Two electrons in Li₃⁷⁺, with neighbouring nuclei 0.6 bohr apart

Nuclei of charges 3, 3 and 3 are fixed in that order on a line, 0.6 bohr apart. In atomic units and in the continuum, an electron has h = −∇²/2 − Σ Zₖ/rₖ. Bound the lowest level E of H = h₁ + h₂ + 1/r₁₂.

Final and intermediate bounds are rounded outwards (lower ones down, upper ones up). Gaps come from the printed bounds.

1. The united atom. Sharing the kinetic energy and the repulsion as 1/3, 1/3, 1/3 makes H an average of ions of charge 9. Their bare ground state has ⟨r₁₂⟩ = 35/144, so Bazley's projection gives E ≥ −81 + min(144/35, 243/8) = −2691/35 ≥ −76.89.

2. The two lowest levels e₁ and e₂ of h. With K = (κ² − ∇²)/2, each 1/rₖ is K/κ on e^(−κrₖ) and at most K/(2κ) on its K-orthogonal complement (Coulomb Sturmians). In K's inner product their normalized overlap is S = (1 + κd)e^(−κd) at distance d. So h's nth level is at least −κ²/2 if Σ Zₖ + λₙ ≤ 2κ, where λₙ is the nth largest eigenvalue of SₖₗZₗ.
At κ = 6.25, S is at most 0.1118 (d = 0.6) and 0.0048 (d = 1.2), and λ₁ is at most the largest row sum with the weights 0.72, 1, 0.72:
nuclei 1 and 3: 3 + (3·0.1118 + 2.16·0.0048)/0.72 ≤ 3.481
nucleus 2: 3 + 4.32·0.1118 ≤ 3.483
As 9 + 3.483 ≤ 2·6.25, e₁ ≥ −6.25²/2 ≥ −19.54.
At κ = 6.00, S, rounded up by less than 0.001, is 0.126 and 0.007, and by interlacing λ₂ is at most the largest absolute row sum after subtracting 0.125 from every S:
nuclei 1 and 3: 3·0.875 + 3·0.001 + 3·0.119 = 2.985
nucleus 2: 3·0.875 + 6·0.001 = 2.631
As 9 + 2.985 ≤ 2·6.00, e₂ ≥ −18. Without repulsion, E ≥ −2·19.54 = −39.08.

3. Projecting on the unknown orbital. With Δ = e₂ − e₁, the dipole sum rule limits each coordinate's variance in h's ground state to 1/(2Δ), so ⟨r₁₂⟩ ≤ √(3/Δ) for two electrons in it. Bazley's bound 2e₁ + min(√(Δ/3), Δ) rises with both levels, so their lower bounds may stand in.
E ≥ −2·19.54 + min(√(1.54/3), 1.54) ≥ −38.37.

4. A trial state. Put both electrons in (2 + s)e^(−s) at nucleus 2, with s = 4.4r. Its kinetic energy is (7/26)·4.4², its self-repulsion is (20405/43264)·4.4, and its potential is 4.4·v(s), with v = 1/s − (1/s + 33/26 + 7s/13 + s²/13)e^(−2s).
Charge 3 at the centre: v = 19/26.
Charge 6 at distance 0.6: s = 2.64 and v ≥ 0.36042.
So E ≤ (7/13)·4.4² − 8.8·(3·(19/26) + 6·0.36042) + (20405/43264)·4.4 ≤ −25.82.

Result: −38.37 ≤ E ≤ −25.82. Relative to the trial state's total binding, 25.82, the gaps are 198% (united atom), 51.4% (no repulsion) and 48.6% (sum rule). A Gaussian basis gives e₁ ≈ −14.60 and e₂ ≈ −10.93 (uncertified), with which step 3 would give −28.09.

Second case. Nuclei of charges 3, 3 and 3 are fixed in that order on a line, 0.8 bohr apart.

1. The united atom. As in the last case.

2. The two lowest levels e₁ and e₂ of h.
At κ = 6.10, S is at most 0.0447 (d = 0.8) and 0.0007 (d = 1.6), and λ₁ is at most the largest row sum with the weights 0.71, 1, 0.71:
nuclei 1 and 3: 3 + (3·0.0447 + 2.13·0.0007)/0.71 ≤ 3.191
nucleus 2: 3 + 4.26·0.0447 ≤ 3.191
As 9 + 3.191 ≤ 2·6.10, e₁ ≥ −6.10²/2 ≥ −18.61.
At κ = 6.01, S, rounded up by less than 0.001, is 0.048 and 0.001, and by interlacing λ₂ is at most the largest absolute row sum after subtracting 0.047 from every S:
nuclei 1 and 3: 3·0.953 + 3·0.001 + 3·0.047 = 3.003
nucleus 2: 3·0.953 + 6·0.001 = 2.865
As 9 + 3.003 ≤ 2·6.01, e₂ ≥ −18.07. Without repulsion, E ≥ −2·18.61 = −37.22.

3. Projecting on the unknown orbital.
E ≥ −2·18.61 + min(√(0.54/3), 0.54) ≥ −36.80.

4. A trial state. Put both electrons in e^(−s) at nucleus 2, with s = 3r. Its kinetic energy is (1/2)·3², its self-repulsion is (5/8)·3, and its potential is 3·v(s), with v = 1/s − (1/s + 1)e^(−2s).
Charge 3 at the centre: v = 1.
Charge 6 at distance 0.8: s = 2.4 and v ≥ 0.40500.
So E ≤ 3² − 6·(3 + 6·0.40500) + (5/8)·3 ≤ −21.70.

Result: −36.80 ≤ E ≤ −21.70. Relative to the trial state's total binding, 21.70, the gaps are 254% (united atom), 71.5% (no repulsion) and 69.6% (sum rule). A Gaussian basis gives e₁ ≈ −12.30 and e₂ ≈ −9.88 (uncertified), with which step 3 would give −23.70.